Raising a lower bound with T1 and T2 operators, a few at a time: one B–C σ bond and one B–Si σ bond of the molecule CB[SiH2]N with its C–B bond stretched to 3.45 Å

The molecule CH₈BNSi (SMILES CB[SiH2]N), with its C–B bond stretched from 1.57 to 3.45 Å. Bond lengths in Å: B–Si 1.96. We keep 4 electrons in 4 atom-centred combinations of RHF/6-31G orbitals, and freeze the other 36. They are 1 = sp(B→Si), 2 = sp(Si→B), 3 = sp(C→B), 4 = sp(B→C).

Let a_p and b_p remove an up and a down electron from orbital p, and E_pq = a_p†a_q + b_p†b_q. Then H = Σ h_pq E_pq + ½ Σ (pq|rs) (E_pq E_rs − δ_qr E_ps) is defined by these rounded integrals, with h_pq = h_qp and (pq|rs) = (qp|rs) = (rs|pq). Any others are set to zero. That can drop small repulsion integrals, apart from their mean field, which we add to h. With that and the rounding, this H is only a model of the active space. Energies are in millihartree.
h11 = −1418, h22 = −1057, h33 = −937, h44 = −1239, h12 = −361, h13 = 6, h14 = −59, h23 = 1, h24 = 34, h34 = −26
(11|11) = 645, (11|22) = 370, (11|33) = 169, (11|44) = 445, (22|22) = 481, (22|33) = 133, (22|44) = 263, (33|33) = 571, (33|44) = 217, (44|44) = 488
(12|12) = 13, (14|14) = 46, (24|24) = 9, (34|34) = 6
(11|12) = 26, (11|14) = −4, (11|23) = −5, (11|24) = −7, (11|34) = −18, (22|12) = 26, (22|14) = −11, (22|23) = −8, (22|24) = −29, (22|34) = −4, (33|12) = 3, (33|14) = 12, (33|23) = 2, (33|24) = 10, (33|34) = −12, (44|12) = 8, (44|14) = 21, (44|24) = 17, (44|34) = −12
(12|24) = −4, (13|14) = −5, (14|23) = 2, (14|24) = 5, (23|24) = 2

E₀ is the lowest energy of this finite-basis H for N↑ = 2 up and N↓ = 2 down electrons. Write u_p = a_p†a_p and d_p = b_p†b_p for the occupations. ⟨H⟩ is linear in the moments, the expectation values of normal-ordered products, which make up the reduced density matrices (RDMs). As H is real, we can take the state to be real, so that a product and its adjoint have the same moment. We also average every state over exchanging up and down, so that ⟨d1⟩ = ⟨u1⟩ and so on. Minimizing ⟨H⟩ over all values of the moments that meet a chosen set of necessary conditions is a semidefinite program, and gives a lower bound (the variational 2-RDM method, or bootstrap).

The N-representability conditions that we impose are:
- Sum rules: ⟨(N↑ − 2)X⟩ = ⟨(N↓ − 2)X⟩ = 0, where X is 1, a_p†a_q or b_p†b_q.
- The square O†O has ⟨O†O⟩ ≥ 0 for every real combination O of the operators in a chosen basis, so that their moment matrix ⟨A†B⟩ is positive semidefinite. It has a block for each way of changing N↑ and N↓, up to exchanging them: a†a (with b†b and 1), a†b, aa, ba, a†a†, a†b†, a and a†. Complete blocks give the P (pair), Q (hole pair) and G (particle–hole) conditions.

For a cubic operator O, the three-body terms cancel in the anticommutator {O†, O} = O†O + OO†, which we take as its square. So ⟨{O†, O}⟩ ≥ 0 is one more condition on the same moments (Erdahl). Cubic operators in the basis get blocks of their own, with entries ⟨{A†, B}⟩. The blocks are a†aa (with b†ba) and b†aa, which if complete give the T2 condition, and aaa and baa, which give T1.

This H is small enough to diagonalize, so we do that first. To make a trial state, we take the main kets of the exact lowest state, and optimize and round their amplitudes. This trial state, which we don't normalize, gives an upper bound. In its kets, pq creates the singlet pair a_p†b_q† + a_q†b_p†, and pp creates a_p†b_p†.
ψ = 500|12 34⟩ + 476|11 34⟩ + 376|22 34⟩ + 222|11 33⟩ + 191|12 33⟩ + 146|12 44⟩ + 133|11 44⟩ + 124|22 33⟩ + 120|22 44⟩ − 78|11 23⟩ + 57|13 22⟩ + 21|14 23⟩ + 14|13 44⟩ − 13|33 44⟩ − 10|11 24⟩ + 10|24 33⟩ + 7|14 22⟩ + 5|14 33⟩
Its energy is U ≈ −3678.512, and its correlation energy, counted from the determinant of its most occupied natural orbitals, is 85. The orbitals hold 1.11, 0.90, 1.03 and 0.96 electrons. By the gap we mean U minus the lower bound, and by a gain or loss a rise or fall of the lower bound. We also use E₀ to judge our progress and decide when to stop.

We start with every linear and quadratic operator in the basis. The bound is then −3679.610.

At each step we look for single operators or small groups that would rule out the current minimizer, and shortlist them, mainly by cheap estimates that use ψ. We try each candidate by solving again, and keep the one that raises the bound most per operator. Those that we show or work through are picked afterwards: the winner, and a sample that favours large gains and violations. Choices are made before rounding, and ties or very near ties are broken arbitrarily. Gains, losses and computed bounds follow from the rounded gaps, so a very small gain or loss shows as zero. Moments, matrix entries, weights and other diagnostics are each rounded from unrounded values, so they can disagree in the last digits, or show as zero when small. Numbers are computed in floating point unless they are called proved. Proved bounds are rounded outwards, and the windows between them come from the printed numbers, as do percentages. By the minimizer we mean the optimal moments, taken near their analytic centre if they aren't unique.

The dual solution is a certificate: it writes ⟨H⟩ as the bound plus nonnegative terms, such as weighted squares. A term's slack is its value in ψ, so the slacks add up to the gap and show where the bound, or ψ, falls short. In a tight certificate, an operator's square can therefore have a large weight only if the operator nearly annihilates ψ. A certificate's split into squares isn't unique, so squares that we quote in different places can come from different splits. If a square averages to −v at the minimizer, forcing it up to zero should raise the bound by about kv²/2, where k is its stiffness. A new operator often gains more than that, since it allows other squares too. One extra solve gives the stiffness of every square: 1/k = gᵀ(∇²Φ)⁻¹g, where g is the gradient of that average with respect to the independent moments, and Φ = −μ Σ log det is the interior-point solver's barrier, summed over the blocks and scalar inequalities, at the central path's point with μ = gap/200.

Step 1. The gap is 1.098. We try 22 candidates, and show 9.
Terms with most slack, taking at most one from each block: the square of u4 + d4 + 0.5 a1†a4 − 1.47 + … with weight 68 has 0.25; the square of a1†b1 + 0.43 a2†b1 + 0.43 a4†b3 + 0.37 a2†b2 + … with weight 149 has 0.11; the square of b2a2 − 0.8 b4a4 − 0.74 b4a1 − 0.74 b1a4 + … with weight 12 has 0.07.
(a) The minimizer has ⟨u1d4⟩ = 0.252 (0.257 in ψ). For A = b4a2a1 and B = b2a4a1,
⟨{A†, A}⟩ = 1 − ⟨u1⟩ − ⟨u2⟩ − ⟨u4⟩ + ⟨u1u2⟩ + ⟨u1d4⟩ + ⟨u2d4⟩ = 0.0001
⟨{A†, B}⟩ = ⟨a2†b4†b2a4⟩ = 0.018, ⟨{B†, B}⟩ = 1 − ⟨u1⟩ − ⟨u2⟩ − ⟨u4⟩ + ⟨u1u4⟩ + ⟨u1d2⟩ + ⟨u2d4⟩ = 0.30
So O = A − 0.06B has ⟨{O†, O}⟩ = −0.0010, against 0.00032 in ψ.
Adding b4a2a1 and b2a4a1 would give the enlarged matrix the lowest eigenvalue −0.0010, whose eigenvector's square has stiffness 380000, which suggests a gain of 0.19. They gain 0.190, though neither helps alone.
(b) The minimizer has ⟨a1†b4†b1a4⟩ = −0.018 (−0.010 in ψ; coefficient 92 in ⟨H⟩, counting every term with this moment). For A = b4†a4a3 and B = b1†a3a1,
⟨{A†, A}⟩ = ⟨u4⟩ + ⟨u3u4⟩ − ⟨u3d4⟩ − ⟨u4d4⟩ = 0.0001
⟨{A†, B}⟩ = ⟨a1†b4†b1a4⟩ = −0.018, ⟨{B†, B}⟩ = ⟨u1⟩ + ⟨u1u3⟩ − ⟨u1d1⟩ − ⟨u1d3⟩ = 0.26
So O = A + 0.07B has ⟨{O†, O}⟩ = −0.0011, against 0.00046 in ψ.
Adding b1†a3a1 and b4†a4a3 would give eigenvalue −0.0011 and stiffness 350000, so we expect 0.21. They gain 0.216, though neither helps alone.
Gains from other candidates: b1†a3a1, b1†a4a2 and b4†a4a3 → 0.256; b1†a3a1 and b2†a3a2 → 0.110; b1†a3a1, b2†a3a2 and b4†a4a3 → 0.271; b2†a3a2 and b4†a4a3 → 0.190; b4a2a1, b2a4a1 and b1a4a2 → 0.271; b4a2a1 and b1a4a2 → 0.216; b2a4a1 and b1a4a2 → 0.110.
We keep b1†a3a1 and b4†a4a3. To see why b4†a4a3 and b1†a3a1 go together, note that b4†a4a3|14 23⟩ = −b1†a3a1|12 34⟩. These kets have amplitudes 21 and 500 in ψ, so they cancel in b4†a4a3 + 0.042 b1†a3a1. Its square averages to 0.00020 in ψ, against 0.00060 for b4†a4a3 alone. The new certificate has b1†a3a1 in the square of b4†a4a3 + 0.05 b1†a3a1, with weight 346, and its cross terms with b1†a3a1 supply 34 of the coefficient 92 of ⟨a1†b4†b1a4⟩ in ⟨H⟩.

Step 2. The gap is 0.882. We try 25 candidates, and show 11.
(a) The minimizer has ⟨a1†b4†b1a4⟩ = −0.0129 (−0.0104 in ψ; coefficient 92 in ⟨H⟩) and ⟨u1d3⟩ = 0.301 (0.297 in ψ). For A = b4†a4a3, B = b1†a3a1, C = b2†a3a2 and D = b3†a4a2,
⟨{A†, A}⟩ = ⟨u4⟩ + ⟨u3u4⟩ − ⟨u3d4⟩ − ⟨u4d4⟩ = 0.0006
⟨{A†, B}⟩ = ⟨a1†b4†b1a4⟩ = −0.0129, ⟨{B†, B}⟩ = ⟨u1⟩ + ⟨u1u3⟩ − ⟨u1d1⟩ − ⟨u1d3⟩ = 0.2630
⟨{A†, C}⟩ = ⟨a2†b4†b2a4⟩ = 0.0131, ⟨{B†, C}⟩ = −⟨a1†b2†b1a2⟩ = −0.2795, ⟨{C†, C}⟩ = ⟨u2⟩ + ⟨u2u3⟩ − ⟨u2d2⟩ − ⟨u2d3⟩ = 0.2964
⟨{A†, D}⟩ = −⟨a2†b4†b3a3⟩ = 0.0044, ⟨{B†, D}⟩ = 0, ⟨{C†, D}⟩ = −⟨a2†b4†b3a3⟩ = 0.004, ⟨{D†, D}⟩ = ⟨u3⟩ + ⟨u2u4⟩ − ⟨u2d3⟩ − ⟨u3d4⟩ = 0.07
So O = A + 0.9B + 0.8C − 0.1D has ⟨{O†, O}⟩ = −0.0022, against 0.00049 in ψ.
Adding b2†a3a2 and b3†a4a2 would give eigenvalue −0.0010 and stiffness 65000, so we expect 0.033. They gain 0.196, and separately they gain 0.055 and 0.080.
(b) The minimizer has ⟨u1d4⟩ = 0.253 (0.257 in ψ) and ⟨u2u4⟩ = 0.2086 (0.2109 in ψ). For A = b1a4a2, B = b2a4a1 and C = b3a3a1,
⟨{A†, A}⟩ = 1 − ⟨u1⟩ − ⟨u2⟩ − ⟨u4⟩ + ⟨u1d2⟩ + ⟨u1d4⟩ + ⟨u2u4⟩ = 0.26297
⟨{A†, B}⟩ = ⟨a1†b2†b1a2⟩ = 0.27947, ⟨{B†, B}⟩ = 1 − ⟨u1⟩ − ⟨u2⟩ − ⟨u4⟩ + ⟨u1u4⟩ + ⟨u1d2⟩ + ⟨u2d4⟩ = 0.29641
⟨{A†, C}⟩ = 0, ⟨{B†, C}⟩ = ⟨a2†b4†b3a3⟩ = −0.0044, ⟨{C†, C}⟩ = 1 − ⟨u1⟩ − 2⟨u3⟩ + ⟨u1u3⟩ + ⟨u1d3⟩ + ⟨u3d3⟩ = 0.066
So O = A − 0.94B − 0.1C has ⟨{O†, O}⟩ = −0.00069, against 0.00042 in ψ.
Adding b3a3a1, b2a4a1 and b1a4a2 would give eigenvalue −0.00042 and stiffness 1200000, so we expect 0.11. They gain 0.111, though none of them helps alone.
Gains from other candidates: b1†a2a1 → 0.019; b1†a4a2 → 0.040; b2†a2a1 → 0.046; b2†a4a1 → 0.021; b2†a3a2 → 0.055; b3†a3a1 → 0.088; b3†a4a2 → 0.080; b4†a4a1 → 0.092; b4†a3a2 → 0.057.
We keep b2†a3a2 and b3†a4a2. Note that b1†a3a1|12 34⟩ = −b2†a3a2|12 34⟩ and b1†a3a1|14 23⟩ = b2†a3a2|12 34⟩. In ψ, |12 34⟩ and |14 23⟩ have amplitudes 500 and 21, so they cancel in b1†a3a1 + 0.96 b2†a3a2. Its square averages to 0.0002 in ψ, against 0.27 for b1†a3a1 alone. The new certificate has b2†a3a2 in the square of b1†a3a1 + 0.95 b2†a3a2 + 0.05 b4†a4a3 − 0.05 b3†a4a2, with weight 220.

Step 3. The gap is 0.686. We try 24 candidates, and show 6.
Slack in each block or other part of the certificate, leaving out any that rounds to zero: a†a 0.37, a†b 0.06, aa 0.01, ba 0.09, a†a† 0.01, a†b† 0.10, b†aa 0.05.
Terms with most slack: the square of u4 + d4 + 0.36 u2 − 1.23 + … with weight 131 has 0.16; the square of a1†b1† + 0.66 a1†b2† + 0.66 a2†b1† + 0.58 a2†b2† + … with weight 141 has 0.08; the square of b4†a4a3 + 0.54 b1†a3a1 + 0.48 b2†a3a2 − 0.07 b3†a4a2 with weight 301 has 0.05.
The minimizer has ⟨u1d3⟩ = 0.2993 (0.2969 in ψ). For A = b1†a3a1, B = b2†a3a2, C = b1†a3a2 and D = b2†a3a1,
⟨{A†, A}⟩ = ⟨u1⟩ + ⟨u1u3⟩ − ⟨u1d1⟩ − ⟨u1d3⟩ = 0.26669
⟨{A†, B}⟩ = −⟨a1†b2†b1a2⟩ = −0.27897, ⟨{B†, B}⟩ = ⟨u2⟩ + ⟨u2u3⟩ − ⟨u2d2⟩ − ⟨u2d3⟩ = 0.2919
⟨{A†, C}⟩ = −⟨d1a1†a2⟩ + ⟨u3a1†a2⟩ = −0.02282, ⟨{B†, C}⟩ = ⟨a1†a2⟩ − ⟨d2a1†a2⟩ − ⟨d3a1†a2⟩ = 0.02315, ⟨{C†, C}⟩ = ⟨u1⟩ − ⟨u1d2⟩ − ⟨u1d3⟩ + ⟨u2u3⟩ = 0.2058
⟨{A†, D}⟩ = ⟨a1†a2⟩ − ⟨d1a1†a2⟩ − ⟨d3a1†a2⟩ = −0.03883, ⟨{B†, D}⟩ = ⟨u3a1†a2⟩ − ⟨d2a1†a2⟩ = 0.03916, ⟨{C†, D}⟩ = −⟨a1†b1†b2a2⟩ = −0.2074, ⟨{D†, D}⟩ = ⟨u2⟩ + ⟨u1u3⟩ − ⟨u1d2⟩ − ⟨u2d3⟩ = 0.2255
So O = A + 0.84B + 0.55C + 0.5D has ⟨{O†, O}⟩ = −0.0011, against 0.00078 in ψ.
Adding b1†a3a2 and b2†a3a1 would give eigenvalue −0.0010 and stiffness 35000, so we expect 0.018. They gain 0.022, and separately they gain 0.001 and 0.004.
Other candidates:
add | lowest eigenvector of the enlarged matrix | eigenvalue −v | eigenvector's square in ψ | k | kv²/2 | gain
b1†a4a2 | 0.8 b4†a4a3 + 0.5 b1†a3a1 + 0.4 b2†a3a2 − 0.03 b1†a4a2 + … | −0.00013 | 0.000061 | 14000000 | 0.12 | 0.052
b2†a4a3, b3†a3a1, b4†a3a1 | 0.8 b3†a4a2 + 0.4 b4†a4a3 + 0.3 b2†a4a3 − 0.3 b3†a3a1 + … | −0.0015 | 0.00044 | 84000 | 0.095 | 0.072
b3†a2a1 | 0.8 b4†a4a3 + 0.4 b1†a3a1 − 0.4 b3†a2a1 + 0.4 b2†a3a2 + … | −0.000038 | 0.00012 | 6000000 | 0.004 | 0.008
b3†a3a1, b4†a3a1 | 0.8 b3†a4a2 + 0.4 b4†a4a3 − 0.3 b3†a3a1 − 0.2 b4†a3a1 + … | −0.0011 | 0.00055 | 81000 | 0.049 | 0.048
b1a3a1, b3a4a3 | b3a4a3 + 0.04 b1a3a1 | −0.00012 | 0.00029 | 510000 | 0.004 | 0.004
We keep b1†a4a2, which takes two electrons from sp(Si→B) and sp(B→C) and puts one into sp(B→Si). The new certificate has b1†a4a2 in the square of b4†a4a3 + 0.57 b1†a3a1 + 0.49 b2†a3a2 − 0.03 b1†a4a2 + …, with weight 301.

Step 4. The gap is 0.634. We try 24 candidates.
As a check, we then solve for each operator not yet in block b†aa, with these gains: b1†a2a1 → 0.000; b1†a4a1 → 0.005; b1†a3a2 → 0.000; b1†a4a3 → 0.015; b2†a2a1 → 0.006; b2†a3a1 → 0.008; b2†a4a1 → 0.000; b2†a4a2 → 0.004; b2†a4a3 → 0.001; b3†a2a1 → 0.042; b3†a3a1 → 0.030; b3†a4a1 → 0.009; b3†a3a2 → 0.005; b3†a4a3 → 0.004; b4†a2a1 → 0.000; b4†a3a1 → 0.005; b4†a4a1 → 0.035; b4†a3a2 → 0.004; b4†a4a2 → 0.005.
The best of these is also the best of our candidates. We keep b3†a2a1, which takes two electrons from sp(B→Si) and sp(Si→B) and puts one into sp(C→B). The new certificate has b3†a2a1 in the square of b4†a4a3 + 0.62 b3†a2a1 + 0.59 b1†a3a1 + 0.5 b2†a3a2 + …, with weight 289.

Step 5. The gap is 0.592. We try 24 candidates, and show 7.
(a) The minimizer has ⟨a2†a3⟩ = −0.0221 (−0.0208 in ψ; coefficient 4 in ⟨H⟩). For A = b3†a2a1, B = b2†a2a1 and C = b1†a4a2,
⟨{A†, A}⟩ = ⟨u3⟩ + ⟨u1u2⟩ − ⟨u1d3⟩ − ⟨u2d3⟩ = 0.00030
⟨{A†, B}⟩ = ⟨a2†a3⟩ − ⟨d1a2†a3⟩ − ⟨d2a2†a3⟩ = −0.00060, ⟨{B†, B}⟩ = ⟨u2⟩ + ⟨u1u2⟩ − ⟨u1d2⟩ − ⟨u2d2⟩ = 0.0037
⟨{A†, C}⟩ = ⟨a1†b1†b4a3⟩ = 0.0062, ⟨{B†, C}⟩ = ⟨a1†b1†b4a2⟩ = 0.0173, ⟨{C†, C}⟩ = ⟨u1⟩ − ⟨u1d2⟩ − ⟨u1d4⟩ + ⟨u2u4⟩ = 0.23
So O = A + 0.4B − 0.06C has ⟨{O†, O}⟩ = −0.00033, against 0.00038 in ψ.
Adding b2†a2a1 would give eigenvalue −0.00034 and stiffness 320000, so we expect 0.018. It gains 0.022.
(b) The minimizer has ⟨a1†a3†a4a2⟩ = 0.163 (0.159 in ψ; coefficient −8 in ⟨H⟩). For A = b3†a4a2, B = b4†a4a3, C = b3†a3a1 and D = b4†a4a2,
⟨{A†, A}⟩ = ⟨u3⟩ + ⟨u2u4⟩ − ⟨u2d3⟩ − ⟨u3d4⟩ = 0.06528
⟨{A†, B}⟩ = −⟨a2†b4†b3a3⟩ = 0.00308, ⟨{B†, B}⟩ = ⟨u4⟩ + ⟨u3u4⟩ − ⟨u3d4⟩ − ⟨u4d4⟩ = 0.0006
⟨{A†, C}⟩ = ⟨a1†a3†a4a2⟩ = 0.1625, ⟨{B†, C}⟩ = ⟨a1†b4†b3a4⟩ = 0.0090, ⟨{C†, C}⟩ = ⟨u3⟩ + ⟨u1u3⟩ − ⟨u1d3⟩ − ⟨u3d3⟩ = 0.4314
⟨{A†, D}⟩ = ⟨a3†a4⟩ − ⟨d2a3†a4⟩ − ⟨d4a3†a4⟩ = 0.0448, ⟨{B†, D}⟩ = ⟨u4a2†a3⟩ − ⟨d4a2†a3⟩ = 0.0032, ⟨{C†, D}⟩ = 0, ⟨{D†, D}⟩ = ⟨u4⟩ + ⟨u2u4⟩ − ⟨u2d4⟩ − ⟨u4d4⟩ = 0.428
So O = A + 0.5B − 0.4C − 0.1D has ⟨{O†, O}⟩ = −0.0011, against 0.0010 in ψ.
Adding b3†a3a1 and b4†a4a2 would give eigenvalue −0.0012 and stiffness 82000, so we expect 0.059. They gain 0.090, and separately they gain 0.005 and 0.027.
Gains from other candidates: b1†a2a1 → 0.013; b1†a2a1, b4†a3a1 and b4†a4a2 → 0.111; b1†a4a3, b4†a3a1 and b4†a4a2 → 0.121; b3†a3a1 and b4†a3a1 → 0.087; b3†a4a3 → 0.010.
We keep b3†a3a1 and b4†a4a2. Note that (b3†a4a2)†|11 33⟩ = (b3†a3a1)†|12 34⟩. These kets have amplitudes 222 and 500 in ψ, so they cancel in the adjoint of b3†a4a2 − 0.44 b3†a3a1. Its square averages to 0.0072 in ψ, against 0.063 for b3†a4a2 alone. The new certificate has b3†a3a1 in the square of b3†a2a1 + 0.52 b3†a4a2 + 0.52 b1†a3a1 − 0.21 b3†a3a1 + …, with weight 97.

Step 6. The gap is 0.502. We try 22 candidates, and show 10.
(a) The minimizer has ⟨a1†a3†a4a2⟩ = 0.1615 (0.1586 in ψ; coefficient −8 in ⟨H⟩). For A = b3†a4a2, B = b4†a3a2, C = b3†a3a1 and D = b4†a4a2,
⟨{A†, A}⟩ = ⟨u3⟩ + ⟨u2u4⟩ − ⟨u2d3⟩ − ⟨u3d4⟩ = 0.06523
⟨{A†, B}⟩ = −⟨a3†b3†b4a4⟩ = −0.05238, ⟨{B†, B}⟩ = ⟨u4⟩ + ⟨u2u3⟩ − ⟨u2d4⟩ − ⟨u3d4⟩ = 0.0473
⟨{A†, C}⟩ = ⟨a1†a3†a4a2⟩ = 0.16152, ⟨{B†, C}⟩ = −⟨a1†b4†b3a2⟩ = −0.1374, ⟨{C†, C}⟩ = ⟨u3⟩ + ⟨u1u3⟩ − ⟨u1d3⟩ − ⟨u3d3⟩ = 0.4318
⟨{A†, D}⟩ = ⟨a3†a4⟩ − ⟨d2a3†a4⟩ − ⟨d4a3†a4⟩ = 0.04496, ⟨{B†, D}⟩ = ⟨u2a3†a4⟩ − ⟨d4a3†a4⟩ = 0.0016, ⟨{C†, D}⟩ = 0, ⟨{D†, D}⟩ = ⟨u4⟩ + ⟨u2u4⟩ − ⟨u2d4⟩ − ⟨u4d4⟩ = 0.429
So O = A + 0.3B − 0.28C − 0.1D has ⟨{O†, O}⟩ = −0.00025, against 0.00040 in ψ.
Adding b4†a3a2 would give eigenvalue −0.00043 and stiffness 830000, so we expect 0.077. It gains 0.052.
(b) The minimizer has ⟨d3a2†a4⟩ = −0.0339 (−0.0331 in ψ; coefficient 40 in ⟨H⟩). For A = b3†a2a1, B = b3†a4a1 and C = b4†a4a2,
⟨{A†, A}⟩ = ⟨u3⟩ + ⟨u1u2⟩ − ⟨u1d3⟩ − ⟨u2d3⟩ = 0.00031
⟨{A†, B}⟩ = ⟨u1a2†a4⟩ − ⟨d3a2†a4⟩ = −0.00142, ⟨{B†, B}⟩ = ⟨u3⟩ + ⟨u1u4⟩ − ⟨u1d3⟩ − ⟨u3d4⟩ = 0.0458
⟨{A†, C}⟩ = ⟨a1†b4†b3a4⟩ = 0.0075, ⟨{B†, C}⟩ = −⟨a1†b4†b3a2⟩ = −0.1374, ⟨{C†, C}⟩ = ⟨u4⟩ + ⟨u2u4⟩ − ⟨u2d4⟩ − ⟨u4d4⟩ = 0.429
So O = A − 0.5B − 0.17C has ⟨{O†, O}⟩ = −0.00033, against 0.00044 in ψ.
Adding b3†a4a1 would give eigenvalue −0.00051 and stiffness 150000, so we expect 0.020. It gains 0.043.
Gains from other candidates: b1†a2a1 → 0.027; b1†a4a1 → 0.031; b1†a3a2, b2†a3a1 and b4†a2a1 → 0.085; b2†a4a3 → 0.009; b3†a3a2 → 0.003; b3†a4a3 → 0.009; b4†a2a1 → 0.043; b4†a4a1 → 0.010.
We keep b4†a3a2, which takes two electrons from sp(Si→B) and sp(C→B) and puts one into sp(B→C). The new certificate has b4†a3a2 in the square of b3†a4a2 − 0.56 b4†a4a3 + 0.44 b4†a3a2 − 0.1 b4†a4a2 + …, with weight 111, and its cross terms with b4†a3a2 supply −10 of the coefficient −24 of ⟨u2a3†a4⟩ in ⟨H⟩.

Step 7. The gap is 0.450. We try 22 candidates, and show 8.
Terms with most slack: the square of u4 + d4 − 0.31 u2 − 1 + … with weight 199 has 0.11; the square of b3†a4a2 − 0.92 b4†a4a3 + 0.46 b4†a3a2 − 0.43 b3†a2a1 + … with weight 98 has 0.05; the square of b1a1 + 0.92 b2a2 + 0.88 b4a4 − 0.84 b2a1 + … with weight 48 has 0.033.
(a) The minimizer has ⟨d3a2†a4⟩ = −0.0339 (−0.0331 in ψ; coefficient 40 in ⟨H⟩). For A = b3†a2a1, B = b3†a4a1 and C = b4†a4a2,
⟨{A†, A}⟩ = ⟨u3⟩ + ⟨u1u2⟩ − ⟨u1d3⟩ − ⟨u2d3⟩ = 0.00029
⟨{A†, B}⟩ = ⟨u1a2†a4⟩ − ⟨d3a2†a4⟩ = −0.00170, ⟨{B†, B}⟩ = ⟨u3⟩ + ⟨u1u4⟩ − ⟨u1d3⟩ − ⟨u3d4⟩ = 0.0462
⟨{A†, C}⟩ = ⟨a1†b4†b3a4⟩ = 0.00758, ⟨{B†, C}⟩ = −⟨a1†b4†b3a2⟩ = −0.1377, ⟨{C†, C}⟩ = ⟨u4⟩ + ⟨u2u4⟩ − ⟨u2d4⟩ − ⟨u4d4⟩ = 0.4285
So O = A − 0.36B − 0.13C has ⟨{O†, O}⟩ = −0.00012, against 0.00023 in ψ.
Adding b3†a4a1 would give eigenvalue −0.00046 and stiffness 140000, so we expect 0.015. It gains 0.030.
(b) The minimizer has ⟨a1†a4⟩ = 0.0281 (0.0289 in ψ; coefficient −236 in ⟨H⟩) and ⟨u3a2†a4⟩ = −0.0041 (−0.0032 in ψ; coefficient 40 in ⟨H⟩). For A = b4†a4a3, B = b1†a4a3, C = b4†a3a2 and D = b3†a3a1,
⟨{A†, A}⟩ = ⟨u4⟩ + ⟨u3u4⟩ − ⟨u3d4⟩ − ⟨u4d4⟩ = 0.00069
⟨{A†, B}⟩ = ⟨a1†a4⟩ − ⟨d3a1†a4⟩ − ⟨d4a1†a4⟩ = −0.00120, ⟨{B†, B}⟩ = ⟨u1⟩ − ⟨u1d3⟩ − ⟨u1d4⟩ + ⟨u3u4⟩ = 0.00333
⟨{A†, C}⟩ = −⟨u3a2†a4⟩ + ⟨d4a2†a4⟩ = −0.00160, ⟨{B†, C}⟩ = ⟨a1†b2†b4a4⟩ = −0.00123, ⟨{C†, C}⟩ = ⟨u4⟩ + ⟨u2u3⟩ − ⟨u2d4⟩ − ⟨u3d4⟩ = 0.0478
⟨{A†, D}⟩ = ⟨a1†b4†b3a4⟩ = 0.00758, ⟨{B†, D}⟩ = ⟨a1†b1†b4a3⟩ = 0.0049, ⟨{C†, D}⟩ = −⟨a1†b4†b3a2⟩ = −0.1377, ⟨{D†, D}⟩ = ⟨u3⟩ + ⟨u1u3⟩ − ⟨u1d3⟩ − ⟨u3d3⟩ = 0.432
So O = A + 0.4B − 0.24C − 0.1D has ⟨{O†, O}⟩ = −0.00018, against 0.00017 in ψ.
Adding b1†a4a3 would give eigenvalue −0.00040 and stiffness 690000, so we expect 0.055. It gains 0.063.
Gains from other candidates: b1†a3a2 and b1†a4a3 → 0.111; b1†a3a2 and b2†a3a1 → 0.069; b2†a4a1 → 0.006; b2†a4a3 → 0.016; b4†a2a1 → 0.054; b4†a3a1 → 0.042.
We keep b1†a4a3, which takes two electrons from sp(C→B) and sp(B→C) and puts one into sp(B→Si). The new certificate has b1†a4a3 in the square of b4†a4a3 − 0.73 b3†a4a2 − 0.44 b4†a3a2 + 0.4 b1†a4a3 + …, with weight 135.

Step 8. The gap is 0.387. We try 22 candidates, and show 9.
Slack by part: a†a 0.205, a†b 0.018, aa 0.009, ba 0.046, a†a† 0.009, a†b† 0.068, b†aa 0.032.
For A = b1†a4a3, B = b3†a2a1, C = b1†a3a1 and D = b2†a3a1,
⟨{A†, A}⟩ = ⟨u1⟩ − ⟨u1d3⟩ − ⟨u1d4⟩ + ⟨u3u4⟩ = 0.00330
⟨{A†, B}⟩ = 0, ⟨{B†, B}⟩ = ⟨u3⟩ + ⟨u1u2⟩ − ⟨u1d3⟩ − ⟨u2d3⟩ = 0.00031
⟨{A†, C}⟩ = ⟨d1a1†a4⟩ − ⟨u3a1†a4⟩ = 0.01966, ⟨{B†, C}⟩ = −⟨a1†b2†b3a3⟩ = 0.00114, ⟨{C†, C}⟩ = ⟨u1⟩ + ⟨u1u3⟩ − ⟨u1d1⟩ − ⟨u1d3⟩ = 0.268
⟨{A†, D}⟩ = ⟨a1†b1†b4a2⟩ = 0.01707, ⟨{B†, D}⟩ = −⟨a2†b2†b3a3⟩ = 0.00205, ⟨{C†, D}⟩ = ⟨a1†a2⟩ − ⟨d1a1†a2⟩ − ⟨d3a1†a2⟩ = −0.0384, ⟨{D†, D}⟩ = ⟨u2⟩ + ⟨u1u3⟩ − ⟨u1d2⟩ − ⟨u2d3⟩ = 0.225
So O = A + 0.7B − 0.1C − 0.1D has ⟨{O†, O}⟩ = −0.00018, against 0.00014 in ψ.
Adding b2†a3a1 would give eigenvalue −0.00030 and stiffness 880000, so we expect 0.040. It gains 0.060.
Gains from other candidates: b1†a2a1 → 0.015; b1†a2a1 and b4†a4a1 → 0.040; b1†a3a2 → 0.048; b2†a4a1 → 0.033; b3†a4a1 → 0.013; b3†a3a2 → 0.009; b4†a2a1 → 0.046; b4†a3a1 → 0.028.
We keep b2†a3a1, which takes two electrons from sp(B→Si) and sp(C→B) and puts one into sp(Si→B). The new certificate has b2†a3a1 in the square of b1†a4a3 + 0.11 b4†a3a2 + 0.1 b3†a2a1 − 0.1 b2†a3a1 + 0.019 b3†a3a1 + …, with weight 436, and its cross terms with b2†a3a1 supply 1.7 of the coefficient 8 of ⟨d3a2†a3⟩ in ⟨H⟩.

Step 9. The gap is 0.327. We try 21 candidates, and show 10.
Terms with most slack: the square of u2 + d2 − 0.46 u4 − 0.7 + … with weight 193 has 0.10; the square of b3†a4a2 + 0.53 b4†a3a2 + 0.3 b1†a4a3 + 0.21 b3†a2a1 + … with weight 139 has 0.040.
add | eigenvector | −v | in ψ | k | kv²/2 | gain
b1†a4a1 | 0.8 b3†a4a2 − 0.5 b3†a2a1 + 0.4 b4†a3a2 − 0.04 b1†a4a1 + … | −0.00028 | 0.000082 | 1500000 | 0.059 | 0.040
b1†a3a2 | 0.6 b3†a4a2 + 0.5 b4†a4a3 + 0.4 b1†a3a2 + 0.3 b2†a3a1 + … | −0.00038 | 0.000068 | 200000 | 0.014 | 0.046
b2†a2a1 | 0.6 b3†a4a2 + 0.5 b4†a3a2 − 0.4 b3†a2a1 − 0.4 b2†a2a1 + … | −0.00039 | 0.000053 | 490000 | 0.037 | 0.030
b2†a4a1 | 0.7 b3†a2a1 − 0.5 b3†a4a2 − 0.3 b4†a3a2 − 0.3 b2†a4a1 + … | −0.00057 | 0.00016 | 240000 | 0.039 | 0.047
b2†a4a2 | 0.7 b3†a4a2 − 0.5 b3†a2a1 + 0.4 b4†a3a2 + 0.05 b2†a4a2 + … | −0.00029 | 0.000077 | 1500000 | 0.063 | 0.040
b2†a4a3 | 0.6 b2†a4a3 − 0.6 b4†a4a3 + 0.3 b1†a4a3 − 0.3 b1†a3a1 + … | −0.00034 | 0.000057 | 480000 | 0.028 | 0.039
b3†a4a1 | 0.7 b3†a4a2 + 0.4 b3†a4a1 + 0.3 b4†a3a2 − 0.3 b3†a2a1 + … | −0.00055 | 0.00021 | 120000 | 0.018 | 0.040
b3†a4a3 | 0.7 b4†a4a3 + 0.5 b3†a4a3 + 0.2 b3†a4a2 − 0.2 b2†a3a2 + … | −0.00020 | 0.00012 | 290000 | 0.006 | 0.011
b4†a3a1 | 0.6 b4†a3a1 − 0.5 b3†a4a2 − 0.5 b4†a3a2 + 0.2 b3†a2a1 + … | −0.00060 | 0.000093 | 150000 | 0.027 | 0.041
b3a3a1, b3a3a2, b3a4a2 | 0.9 b3a3a1 − 0.3 b3a4a2 − 0.3 b3a3a2 | −0.000037 | 0.00046 | 120000 | <0.001 | 0.000
We keep b2†a4a1, which takes two electrons from sp(B→Si) and sp(B→C) and puts one into sp(Si→B). Note that (b2†a4a1)†|22 34⟩ = −(b1†a4a2)†|11 34⟩. These kets have amplitudes 376 and 476 in ψ, so they cancel in the adjoint of b2†a4a1 + 0.79 b1†a4a2. Its square averages to 0.022 in ψ, against 0.21 for b2†a4a1 alone. The new certificate has b2†a4a1 in the square of b3†a2a1 − 0.73 b3†a4a2 − 0.56 b4†a3a2 − 0.34 b1†a4a2 − 0.33 b2†a4a1 + …, with weight 75.

Step 10. The gap is 0.280. We try 18 candidates, and show 8.
(a) The minimizer has ⟨a1†b4†b2a4⟩ = 0.00077 (0.00108 in ψ; coefficient 20 in ⟨H⟩) and ⟨u4d4⟩ = 0.03926 (0.03905 in ψ). For A = b4†a4a3, B = b1†a3a2, C = b2†a3a1 and D = b2†a3a2,
⟨{A†, A}⟩ = ⟨u4⟩ + ⟨u3u4⟩ − ⟨u3d4⟩ − ⟨u4d4⟩ = 0.000627
⟨{A†, B}⟩ = ⟨a1†b4†b2a4⟩ = 0.00077, ⟨{B†, B}⟩ = ⟨u1⟩ − ⟨u1d2⟩ − ⟨u1d3⟩ + ⟨u2u3⟩ = 0.20684
⟨{A†, C}⟩ = ⟨a1†b4†b2a4⟩ = 0.00077, ⟨{B†, C}⟩ = −⟨a1†b1†b2a2⟩ = −0.20755, ⟨{C†, C}⟩ = ⟨u2⟩ + ⟨u1u3⟩ − ⟨u1d2⟩ − ⟨u2d3⟩ = 0.22480
⟨{A†, D}⟩ = ⟨a2†b4†b2a4⟩ = 0.01118, ⟨{B†, D}⟩ = ⟨a1†a2⟩ − ⟨d2a1†a2⟩ − ⟨d3a1†a2⟩ = 0.0233, ⟨{C†, D}⟩ = ⟨u3a1†a2⟩ − ⟨d2a1†a2⟩ = 0.0396, ⟨{D†, D}⟩ = ⟨u2⟩ + ⟨u2u3⟩ − ⟨u2d2⟩ − ⟨u2d3⟩ = 0.2896
So O = A + 0.32B + 0.31C − 0.1D has ⟨{O†, O}⟩ = −0.000083, against 0.00025 in ψ.
Adding b1†a3a2 would give eigenvalue −0.00051 and stiffness 91000, so we expect 0.012. It gains 0.053.
(b) The minimizer has ⟨d2a1†a4⟩ = 0.0112 (0.0117 in ψ; coefficient −44 in ⟨H⟩) and ⟨a2†a4⟩ = −0.0391 (−0.0386 in ψ; coefficient 136 in ⟨H⟩). For A = b4a2a1, B = b1a2a1 and C = b2a2a1,
⟨{A†, A}⟩ = 1 − ⟨u1⟩ − ⟨u2⟩ − ⟨u4⟩ + ⟨u1u2⟩ + ⟨u1d4⟩ + ⟨u2d4⟩ = 0.00063
⟨{A†, B}⟩ = −⟨a1†a4⟩ + ⟨d1a1†a4⟩ + ⟨d2a1†a4⟩ = −0.00089, ⟨{B†, B}⟩ = 1 − 2⟨u1⟩ − ⟨u2⟩ + ⟨u1u2⟩ + ⟨u1d1⟩ + ⟨u1d2⟩ = 0.00335
⟨{A†, C}⟩ = −⟨a2†a4⟩ + ⟨d1a2†a4⟩ + ⟨d2a2†a4⟩ = 0, ⟨{B†, C}⟩ = −⟨a1†a2⟩ + ⟨d1a1†a2⟩ + ⟨d2a1†a2⟩ = 0.00218, ⟨{C†, C}⟩ = 1 − ⟨u1⟩ − 2⟨u2⟩ + ⟨u1u2⟩ + ⟨u1d2⟩ + ⟨u2d2⟩ = 0.00198
So O = A + 0.8B − 0.8C has ⟨{O†, O}⟩ = −0.00017, against 0.00034 in ψ.
Adding b1a2a1, b2a2a1 and b4a2a1 would give eigenvalue −0.000082 and stiffness 620000, so we expect 0.002. They gain 0.002, though none of them helps alone.
Gains from other candidates: b2†a4a2 → 0.030; b2†a4a3 → 0.040; b3†a4a1 → 0.052; b3†a3a2 → 0.006; b4†a3a1 → 0.041; b4†a4a1 → 0.015.
We keep b1†a3a2, which takes two electrons from sp(Si→B) and sp(C→B) and puts one into sp(B→Si). Note that b1†a3a2|22 34⟩ = −b2†a3a1|11 34⟩. These kets have amplitudes 376 and 476 in ψ, so they cancel in b1†a3a2 + 0.79 b2†a3a1. Its square averages to 0.019 in ψ, against 0.21 for b1†a3a2 alone. The new certificate has b1†a3a2 in the square of b2†a3a1 + 0.91 b1†a3a2 − 0.46 b2†a4a1 − 0.09 b2†a3a2 + …, with weight 134, and its cross terms with b1†a3a2 supply 22 of the coefficient 104 of ⟨d2a1†a2⟩ in ⟨H⟩.

Step 11. The gap is 0.227. We try 13 candidates, and show 7.
add | eigenvector | −v | in ψ | k | kv²/2 | gain
b2†a2a1 | 0.8 b2†a2a1 + 0.4 b2†a4a1 + 0.3 b1†a4a2 − 0.2 b4†a3a2 + … | −0.00025 | 0.000018 | 570000 | 0.018 | 0.026
b2†a4a2 | 0.6 b1†a4a2 + 0.6 b2†a4a1 + 0.3 b1†a3a2 − 0.1 b2†a4a2 + … | −0.00021 | 0.000038 | 530000 | 0.012 | 0.019
b2†a4a3 | 0.7 b2†a4a3 − 0.5 b4†a4a3 − 0.3 b1†a3a1 − 0.2 b2†a3a1 + … | −0.00018 | 0.000022 | 450000 | 0.007 | 0.014
b3†a4a1 | 0.8 b3†a4a2 + 0.5 b3†a4a1 + 0.3 b4†a3a2 − 0.2 b3†a3a1 + … | −0.00073 | 0.00018 | 110000 | 0.029 | 0.052
b3†a3a2 | 0.5 b4†a4a3 + 0.4 b4†a4a2 + 0.4 b3†a3a2 − 0.4 b3†a2a1 + … | −0.00016 | 0.000026 | 68000 | 0.001 | 0.008
b4†a3a1 | 0.6 b4†a3a1 − 0.6 b4†a3a2 − 0.4 b3†a4a2 − 0.2 b4†a4a2 + … | −0.00078 | 0.00018 | 120000 | 0.037 | 0.053
b4†a4a1 | 0.5 b3†a3a1 + 0.5 b4†a4a1 − 0.4 b3†a2a1 − 0.3 b2†a3a1 + … | −0.00017 | 0.000019 | 63000 | 0.001 | 0.007
We keep b4†a3a1, which takes two electrons from sp(B→Si) and sp(C→B) and puts one into sp(B→C). The new certificate has b4†a3a1 in the square of b3†a4a2 + 0.64 b2†a3a1 + 0.64 b1†a3a2 − 0.35 b4†a3a1 − 0.24 b3†a3a1 + …, with weight 123, and its cross terms with b4†a3a1 supply −21 of the coefficient −48 of ⟨d3a3†a4⟩ in ⟨H⟩.

Step 12. The gap is 0.174. We try 17 candidates, and show 6.
Terms with most slack: the square of a4†b4† + 0.83 a3†b3† + 0.32 a3†b4† + 0.32 a4†b3† + … with weight 119 has 0.050; the square of u2 + d2 + 0.48 a1†a2 − 1 + … with weight 237 has 0.049.
add | eigenvector | −v | in ψ | k | kv²/2 | gain
b1†a4a1 | 0.6 b1†a4a2 + 0.6 b2†a4a1 − 0.3 b3†a2a1 + 0.1 b1†a4a1 + … | −0.00021 | 0.000025 | 360000 | 0.008 | 0.015
b2†a2a1 | 0.8 b2†a2a1 + 0.4 b2†a4a1 + 0.3 b1†a4a2 − 0.2 b3†a4a2 + … | −0.00015 | 0.000013 | 600000 | 0.007 | 0.010
b3†a4a1 | 0.7 b1†a4a3 + 0.6 b4†a3a1 + 0.4 b3†a4a1 − 0.1 b3†a2a1 + … | −0.00013 | 0.000013 | 1000000 | 0.008 | 0.010
b3†a4a3 | 0.8 b3†a4a3 − 0.4 b4†a3a1 − 0.2 b1†a4a2 − 0.2 b2†a4a1 + … | −0.00028 | 0.000022 | 69000 | 0.003 | 0.013
b4†a2a1 | 0.9 b4†a2a1 + 0.2 b4†a3a2 − 0.2 b2†a3a1 − 0.2 b1†a3a2 + … | −0.00026 | 0.000039 | 420000 | 0.014 | 0.026
b4†a4a1 | 0.5 b4†a4a1 + 0.5 b4†a4a3 + 0.5 b3†a3a1 + 0.3 b3†a4a2 + … | −0.00011 | 0.000007 | 100000 | 0.001 | 0.004
We keep b4†a2a1, which takes two electrons from sp(B→Si) and sp(Si→B) and puts one into sp(B→C).

In tables, O combines the new operators, and perhaps some already in the basis, so that its square has a negative average at the minimizer.

Steps 13 to 18, showing only what we keep:
step | gap | add | O | ⟨{O†, O}⟩ | in ψ | gain
13 | 0.148 | b1†a2a1 | b3†a2a1 − 0.8 b1†a2a1 + 0.2 b1†a4a3 + 0.08 b2†a4a1 − 0.04 b4†a4a2 | −0.00012 | 0.00015 | 0.019
14 | 0.129 | b3†a4a1 | (no short one found with round coefficients and a sizeable violation) | – | – | 0.019
15 | 0.110 | b2†a4a2 | (no short one found with round coefficients and a sizeable violation) | – | – | 0.014
16 | 0.096 | b1†a4a1 | (no short one found with round coefficients and a sizeable violation) | – | – | 0.009
17 | 0.087 | b2†a4a3 | (no short one found with round coefficients and a sizeable violation) | – | – | 0.006
18 | 0.081 | b4†a4a1 | b3†a3a1 + 0.9 b4†a4a1 + 0.27 b4†a3a2 + 0.09 b1†a4a1 + 0.09 b1†a4a2 | −0.00018 | 0.000055 | 0.003

With 21 operators added, the bound is −3678.590 and the gap is 0.078. We stop here, after trying two more steps and undoing them, because they gain little per operator. The first one's best candidate, b2†a2a1, would gain only 0.000. Adding many operators at once and pruning them gives no better small group.

To judge what completing one block would gain, we can add up kv²/2 over the negative eigenvectors that it would have at the last minimizer:
block | lowest eigenvalue | Σ kv²/2 | gain
a†aa | −0.00060 | 0.13 | 0.068
b†aa | −0.0000079 | <0.001 | 0.001
aaa | 0 | 0 | 0.000
baa | −0.0000079 | <0.001 | 0.001
Completing every cubic block would leave a gap of 0.010.

The sum-of-squares certificate for the conditions that we chose, rounded to rational numbers and verified in exact arithmetic, proves E₀ ≥ −3678.591. These are some of its main squares:
weight | operator | slack
300 | b1†a4a3 − 0.33 b2†a4a3 + 0.3 b4†a3a2 + 0.3 b1†a2a1 + … | 0.004
267 | b4†a4a3 − 0.39 b2†a4a3 + 0.38 b3†a2a1 − 0.37 b4†a2a1 + … | 0.002
215 | b1†a3a1 + 0.97 b2†a3a2 − 0.29 b4†a2a1 + 0.28 b3†a4a2 + … | 0.0005
184 | b2†a4a3 − 0.58 b1†a2a1 − 0.49 b1†a4a2 − 0.43 b2†a4a1 + … | 0.003
113 | b1†a2a1 − 0.44 b2†a4a1 − 0.38 b1†a4a2 + 0.36 b3†a4a1 + … | 0.001
58 | b4†a3a1 + 0.98 b1†a3a2 + 0.9 b3†a4a1 + 0.88 b2†a3a1 + … | 0.003

With the trial state, we have proved −3678.591 ≤ E₀ ≤ −3678.512, a window of 0.079, or 0.093% of ψ's correlation energy. Our earlier diagonalization gave E₀ ≈ −3678.522, so the lower bound is off by 0.069 and the upper by 0.010.